Testing a local energy checked on a grid for a three-term power-law potential in three dimensions

(a) A particle in three dimensions has H = −∇² + V with V = 4r² + r/4 − 1/r (ħ²/2m = 1). E₀ is its lowest energy. The ground state has no node, so work among radial states. Here ∇²ψ = ψ″ + 2ψ′/r, with weight r². Let C be the least value of Hξ/ξ at r = 1, 2 and 3, where ξ > 0 has −ξ′/ξ = 2r − 1. Prove or refute the claim E₀ ≥ C.
(b) A particle in three dimensions has H = −∇² + V with V = 4r² + r/4 − 1/r (ħ²/2m = 1). E₀ is its lowest energy with angular momentum ℓ = 2. Writing ψ = r²Yf(r), with Y a spherical harmonic, makes f a radial function in 7 dimensions, with ∇²f = f″ + 6f′/r and weight r⁶. Let C be the least value of Hξ/ξ at r = 1, 2 and 3, where ξ > 0 stands for f and has −ξ′/ξ = 2r. Prove or refute the claim E₀ ≥ C.
(c) A particle in three dimensions has H = −∇² + V with V = 4r² + r/4 − 1/r (ħ²/2m = 1). E₀ is its lowest energy with angular momentum ℓ = 3. Writing ψ = r³Yf(r), with Y a spherical harmonic, makes f a radial function in 9 dimensions, with ∇²f = f″ + 8f′/r and weight r⁸. Let C be the least value of Hξ/ξ at r = 1, 2 and 3, where ξ > 0 stands for f and has −ξ′/ξ = 3. Prove or refute the claim E₀ ≥ C.

Bounds are rounded outwards (lower ones down, upper ones up). Gaps and percentages come from the rounded numbers as printed.

(a) The local energy is 4r² + r/4 − 1/r + (6 − 2/r) − (4r² − 4r + 1) = 17r/4 + 5 − 3/r, with the values
  r = 1: 17/4 + 5 − 3 = 25/4
  r = 2: 17/2 + 5 − 3/2 = 12
  r = 3: 51/4 + 5 − 1 = 67/4
so C = 25/4 = 6.25. But at r = 1/2 it is 17/8 + 5 − 6 = 9/8, which is lower, so Barta's inequality with ξ does not give C.

The state ψ = e^(−a²r²/2) has ⟨rⁿ⁺²⟩/⟨rⁿ⟩ = (n + 3)/(2a²) and ⟨r⟩ = 2/(√π·a), and kinetic energy 3a²/2. So ⟨H⟩ = 3a²/2 + 6/a² + 1/(2√π·a) − 2a/√π, which has a minimum near a = 1.53, and a = 3/2 gives E₀ ≤ 27/8 + 8/3 + 1/(3√π) − 3/√π = 145/24 − 8/(3√π) < 4.538. That is less than C, so the claim is false.

A valid lower bound. For real W(r), integrating ‖ψ′ + Wψ‖² by parts gives H = A†A + U, with A = d/dr + W and U = V + div W − W², where div W = W′ + 2W/r (it is enough to treat ψ that vanish near r = 0). As A†A ≥ 0, E₀ ≥ inf U, and a number lies under U if the difference can be written with no negative term. With W = kr + b + a/r, U = (4 − k²)r² + (1/4 − 2bk)r − 2ak − b² + 3k + (−2ab + 2b − 1)/r + (a − a²)/r², and inf U is largest near a = 0.0197, b = 0.395 and k = 1.86. For W = 11r/6 + 5/12 + 1/(80r),
  div W = 11/2 + 5/(6r) + 1/(80r²) and W² = 121r²/36 + 55r/36 + 79/360 + 1/(96r) + 1/(6400r²)
  U = 23r²/36 − 23r/18 + 1901/360 − 17/(96r) + 79/(6400r²)
  r²(U − 223/50) = 23r⁴/36 − 23r³/18 + 1477r²/1800 − 17r/96 + 79/6400 = (r − 1/6)²[(23/36)(r − 5/6)² + 91/129600] + 151r²/43200 + 241r/388800 ≥ 0
so E₀ ≥ 223/50 = 4.46.

So 4.460 ≤ E₀ ≤ 4.538, a gap of 2.2% of the kinetic energy (3.54). Numerically (uncertified) E₀ ≈ 4.5041. On the same scale the lower bound misses it by 1.2%, and the upper by 0.96%. C = 6.25 lies above the numerical E₀ by 49% of that scale.

(b) The local energy is 4r² + r/4 − 1/r + 14 − 4r² = r/4 + 14 − 1/r, with the values
  r = 1: 1/4 + 14 − 1 = 53/4
  r = 2: 1/2 + 14 − 1/2 = 14
  r = 3: 3/4 + 14 − 1/3 = 173/12
so C = 53/4 = 13.25. But at r = 1/5 it is 1/20 + 14 − 5 = 181/20, which is lower, so Barta's inequality with ξ does not give C.

For real W(r), integrating ‖f′ + Wf‖² by parts gives H = A†A + U, with A = d/dr + W and U = V + div W − W², where div W = W′ + 6W/r (it is enough to treat f that vanish near r = 0). With W = br + a, U = (4 − b²)r² + (1/4 − 2ab)r + 7b − a² + (6a − 1)/r, and inf U is largest near a = 0.167 and b = 1.96. For W = 39r/20 + 1/6,
  div W = 273/20 + 1/r and W² = 1521r²/400 + 13r/20 + 1/36
  U = 79r²/400 − 2r/5 + 613/45
  U − 67/5 = 79r²/400 − 2r/5 + 2/9 = (9/50)(r − 10/9)² + 7r²/400 ≥ 0
so E₀ ≥ 67/5 = 13.4. That exceeds C, so the claim is true here.

Upper bound. The mean energy of any trial state is at least E₀. The state f = e^(−a²r²/2) has ⟨rⁿ⁺²⟩/⟨rⁿ⟩ = (n + 7)/(2a²) and ⟨r⟩ = 16/(5√π·a), and kinetic energy 7a²/2. So ⟨H⟩ = 7a²/2 + 14/a² + 4/(5√π·a) − 16a/(15√π), which has a minimum near a = 1.44, and a = 23/16 gives E₀ ≤ 3703/512 + 3584/529 + 64/(115√π) − 23/(15√π) < 13.4564.

So 13.4000 ≤ E₀ ≤ 13.4564, a gap of 0.77% of the kinetic energy (7.30). Numerically (uncertified) E₀ ≈ 13.45430. On the same scale the lower bound misses it by 0.74%, and the upper by 0.029%. C = 13.25 lies below the numerical E₀ by 2.8% of that scale.

(c) The local energy is 4r² + r/4 − 1/r + 24/r − 9 = 4r² + r/4 − 9 + 23/r, with the values
  r = 1: 4 + 1/4 − 9 + 23 = 73/4
  r = 2: 16 + 1/2 − 9 + 23/2 = 19
  r = 3: 36 + 3/4 − 9 + 23/3 = 425/12
so C = 73/4 = 18.25. But at r = 3/2 it is 9 + 3/8 − 9 + 46/3 = 377/24, which is lower, so Barta's inequality with ξ does not give C.

The state f = e^(−a²r²/2) has ⟨rⁿ⁺²⟩/⟨rⁿ⟩ = (n + 9)/(2a²) and ⟨r⟩ = 128/(35√π·a), and kinetic energy 9a²/2. So ⟨H⟩ = 9a²/2 + 18/a² + 32/(35√π·a) − 32a/(35√π), which has a minimum near a = 1.44, and a = 3/2 gives E₀ ≤ 81/8 + 8 + 64/(105√π) − 48/(35√π) < 17.696. That is less than C, so the claim is false.

A valid lower bound. For real W(r), integrating ‖f′ + Wf‖² by parts gives H = A†A + U, with A = d/dr + W and U = V + div W − W², where div W = W′ + 8W/r (it is enough to treat f that vanish near r = 0). With W = br + a, U = (4 − b²)r² + (1/4 − 2ab)r + 9b − a² + (8a − 1)/r, and inf U is largest near a = 0.125 and b = 1.98. For W = 99r/50 + 1/8,
  div W = 891/50 + 1/r and W² = 9801r²/2500 + 99r/200 + 1/64
  U = 199r²/2500 − 49r/200 + 28487/1600
  U − 3523/200 = 199r²/2500 − 49r/200 + 303/1600 = (199/2500)(r − 1225/796)² + 17/19900 ≥ 0
so E₀ ≥ 3523/200 = 17.615.

So 17.615 ≤ E₀ ≤ 17.696, a gap of 0.87% of the kinetic energy (9.28). Numerically (uncertified) E₀ ≈ 17.6262. On the same scale the lower bound misses it by 0.12%, and the upper by 0.75%. C = 18.25 lies above the numerical E₀ by 6.7% of that scale.